Two-sided bounds on the π ionization energies of arsabenzene

Arsabenzene, C₅H₅As, is the planar ring As–CH–CH–CH–CH–CH, numbered 1 to 6 in that order. The ring atoms lie on a circle in the yz plane, with z pointing from its centre to As1 and numbers increasing from +z towards +y, and outside bonds are radial. Its bonds, and their symmetric copies, are As1–C2 = 1.86, C2–C3 = 1.40, C3–C4 = 1.40 and C–H = 1.09 Å. Ĥ is the Coulomb Hamiltonian of 6 π electrons (62 more are frozen) in 6 orbitals: π₁² π₂² π₃² of Hartree–Fock (RHF) in cc-pVDZ, and the 3 virtual π combinations closest to the STO-3G space. Its rounded integrals define a finite-basis problem, not the continuum one. Energies are in eV, with totals counted from E(RHF) = −2426.394 Eh. The Fock levels are π₁ −13.15 (25% on C4), π₂ −9.68 (27% each on C2 and C6), π₃ −8.25 (43% on As1), π₄ 3.77 (44% on As1), π₅ 6.12 (27% each on C3 and C5) and π₆ 11.16 (28% on C4). Percentages are uncertified weights of orbitals on atoms and, below, of vectors in excitations i → a of the RHF determinant (only the largest are listed).

ψ is the lowest of 95 ¹A₁ states (in C₂v). Bound the vertical ionization energies I₁ ≤ I₂ ≤ …, counted within each symmetry, to ²B₁ and ²A₂ states of C₅H₅As⁺ in the same orbitals, with trial spaces of up to n + 1 holes and n particles (1h, 2h1p, …) and sharp floors under higher levels. Bounds are rounded outwards. Widths are taken from the printed bounds; other table entries, intermediate steps and diagnostics use unrounded values.

As exceptions, the intervals for I + ε and comparisons between bounds come from the printed numbers. In the tables, the Ritz value θ₁ is an upper bound, and so is rounded up.

A converged Temple bound fixes ψ's energy at −1.7903. Counted from there, Ritz values θ_j are upper bounds on I_j. Let W be the Gram matrix of their residuals, with W₁₁ = σ₁². Let β_m be level m + 1, rounded down after an untimed diagonalization and proved by a Cholesky factorization, so that I_(m+1) ≥ β_m. If θ_m < β_m, the eigenvalues of the m×m matrix θ_j δ_jk − W_jk/√((β_m − θ_j)(β_m − θ_k)) are lower bounds on I₁ to I_m (Lehmann; Temple for m = 1).

²B₁ has 108 states, beginning with 91% π₃ hole, 68% π₁ hole, 67% π₃² → π₄ and 31% π₂² → π₄, and β₁ = 11.96, β₂ = 13.60 and β₃ = 15.87. The bare π₃ hole has θ = 8.249 + 1.790, and 24% of its variance is from 2h1p terms; its largest part is 17% π₁ π₂ π₃ → π₅ π₆. At 3h2p, θ₁ = 8.514, θ₂ = 12.072, W₁₁ = 2.044, W₂₂ = 3.255 and |W₁₂| = 0.04893. Temple gives I₁ ≥ 8.514 − 2.044/(11.96 − 8.514) ≈ 7.92. For m = 2 the diagonal is 8.514 − 2.044/5.086 = 8.11 and 12.072 − 3.255/1.528 = 9.94, and the coupling 0.04893/√(5.086×1.528) = 0.0176, so I₁ ≥ 8.11 and I₂ ≥ 9.94.
space | size | ms | θ₁ | σ₁ | I₁ ≥ (m = 1) | I₁ ≥ (m = 2) | I₁ ≥ (m = 3) | I₂ without β₁
1h | 2 | 0.6 | 10.04 | 5.47 | −5.53 | – | – | ≤ 14.94
2h1p | 16 | 0.7 | 9.49 | 4.71 | 0.51 | −35.06 | −7.85 | [5.00, 13.15]
3h2p | 54 | 1 | 8.52 | 1.43 | 7.92 | 8.11 | 4.09 | [9.94, 12.08]
4h3p | 92 | 1 | 8.48 | 0.884 | 8.25 | 8.32 | 8.37 | [11.76, 11.99]
5h4p | 106 | 2 | 8.4586 | 0.0880 | 8.4562 | 8.4569 | 8.4574 | [11.9607, 11.9626]
At 4h3p, m = 3 is 2.1 times as tight as Temple. At 3h2p, m = 3 is 7.4 times looser than Temple.

²A₂ has 102 states, beginning with 88% π₂ hole, 59% π₂ π₃ → π₄, 46% π₂ π₃ → π₄ and 49% π₂² → π₅, and β₁ = 14.70, β₂ = 15.67 and β₃ = 17.08. The bare π₂ hole has θ = 9.677 + 1.790, and 34% of its variance is from 2h1p terms; its largest part is 13% π₁ π₂ → π₄. At 2h1p, Temple gives I₁ ≥ 10.565 − 4.415²/(14.70 − 10.565) ≈ 5.85.
space | size | ms | θ₁ | σ₁ | I₁ ≥ (m = 1) | I₁ ≥ (m = 2) | I₁ ≥ (m = 3)
1h | 1 | 0.4 | 11.47 | 5.48 | 2.17 | – | –
2h1p | 14 | 0.6 | 10.57 | 4.41 | 5.85 | – | –
3h2p | 51 | 0.9 | 9.69 | 1.60 | 9.17 | −4.79 | 3.88
4h3p | 88 | 1 | 9.625 | 0.836 | 9.487 | 9.509 | 9.530
5h4p | 101 | 2 | 9.6080 | 0.0538 | 9.6073 | 9.6074 | 9.6075
At 4h3p, m = 3 is 1.5 times as tight as Temple. At 3h2p, m = 2 is 28 times looser than Temple.

The best bounds, including those from β, compare with Koopmans' theorem (ε is the Fock level, as rounded) as follows, for the distinct tabulated levels enclosed to within 2 eV:
state | largest part | I | width/I | Koopmans' −ε | I + ε
1 ²B₁ | 91% π₃ hole | [8.4574, 8.4586] | 0.014% | 8.25 | [0.2074, 0.2086]
1 ²A₂ | 88% π₂ hole | [9.6075, 9.6080] | 0.0052% | 9.68 | [−0.0725, −0.0720]
2 ²B₁ | 68% π₁ hole | [11.9607, 11.9626] | 0.016% | 13.15 | [−1.1893, −1.1874]